Thermal correlation of the spin-½ Heisenberg antiferromagnet on the edge-decorated honeycomb lattice at T = 12

The infinite edge-decorated honeycomb lattice has sites A to E in each cell (x,y). The bonds are A–B, A–C, A–E(0,−1), B–D(−1,0), C–D, D–E and their translates, where a bare letter means cell 0. Each site has Pauli matrices σ = (X, Y, Z), and H is the sum of σᵢ·σⱼ over bonds. Bound ⟨Z₁Z₂⟩, where spin 1 is on A and spin 2 is on B, in any equilibrium state at temperature T = 12 that has all of H's symmetries.

Bounds are rounded outwards (lower ones down, upper ones up), unless marked "about". Gaps come from the printed numbers.

In equilibrium no local operator a can lower the free energy, which gives the energy–entropy balance ⟨a†[H,a]⟩/T ≥ ⟨a†a⟩ ln(⟨a†a⟩/⟨aa†⟩). The right side is convex, and so at least its tangent (1 + t)⟨a†a⟩ − c⟨aa†⟩ whenever c ≥ eᵗ.

Number the nearby sites 3 = C, 4 = E(0,−1), 5 = D(−1,0). Then [H, Z₁] = −2iY₁X₂ + 2iX₁Y₂ − 2iY₁X₃ + 2iX₁Y₃ − 2iY₁X₄ + 2iX₁Y₄, and so on. Symmetry, with complex conjugation, reduces the averages needed below to m₁ = ⟨Z₁Z₂⟩, m₂ = ⟨Z₁Z₅⟩ and m₃ = ⟨Z₂Z₃⟩. Each inequality is scaled to whole numbers.

For a lower bound:
a = X₂ − X₁ − iY₁Z₂ + iZ₁Y₂ has ⟨a†a⟩ = 4 − 12m₁, ⟨aa†⟩ = 4 + 4m₁ and ⟨a†[H,a]⟩ = 16 − 84m₁ + 12m₂ + 24m₃, and with t = 1/2, c = 5/3 gives 6 + 53m₁ + 3m₂ + 6m₃ ≥ 0.
The positive operator (1 − X₁X₅)(1 − Y₁Y₅) gives 1 − 3m₂ ≥ 0.
The positive operator (1 − X₂X₃)(1 − Y₂Y₃) gives 1 − 3m₃ ≥ 0.
Added with weights 1, 1, 2, these make 9 + 53m₁ ≥ 0. So m₁ ≥ −9/53, about −0.170.

For an upper bound:
a = X₁X₂ + Y₁Y₂ + Z₁Z₂ has ⟨a†a⟩ = 3 − 6m₁, ⟨aa†⟩ = 3 − 6m₁ and ⟨a†[H,a]⟩ = −36m₁ + 12m₂ + 24m₃, and with t = 0, c = 1 gives −3m₁ + m₂ + 2m₃ ≥ 0.
a = X₂ − X₁ + iY₁Z₂ − iZ₁Y₂ has ⟨a†a⟩ = 4 + 4m₁, ⟨aa†⟩ = 4 − 12m₁ and ⟨a†[H,a]⟩ = −16 − 52m₁ − 4m₂ − 8m₃, and with t = −1/4, c = 11/14 gives −25 − 352m₁ − 7m₂ − 14m₃ ≥ 0.
Added with weights 6, 1, these make −25 − 370m₁ − m₂ − 2m₃ ≥ 0. As no m exceeds 1 in size, m₁ ≤ −11/185, about −0.059.

Imposing this for every a on k connected sites, at 12 equally spaced t up to ±0.55, with stationarity and positive density matrices on k + 1 sites, is a semidefinite program. Gaps are relative to the size of a 14-site cluster's uncertified −0.089.
k | shapes of k sites | unknown averages | m₁ ≥ | m₁ ≤ | gap | time
1 | 2 | 1 | −1.000 | 0.002 | 1126% | 0.1 s
2 | 1 | 3 | −0.158 | −0.068 | 101% | 0.1 s
3 | 2 | 10 | −0.107 | −0.076 | 35% | 0.6 s
4 | 2 | 43 | −0.097 | −0.081 | 18% | 11 s

At k = 4, the range is [−0.541, 0.334] without the balance inequalities, [−0.148, −0.081] with only the negative t, [−0.097, −0.066] with only the positive t, and [−0.099, −0.081] with four t up to ±0.45. Leaving out stationarity changes neither end by as much as 0.001. At other temperatures, with the t spaced to suit, it is [−0.022, −0.020] at T = 48, [−0.045, −0.041] at T = 24, [−0.218, −0.149] at T = 6 and [−0.440, −0.233] at T = 3.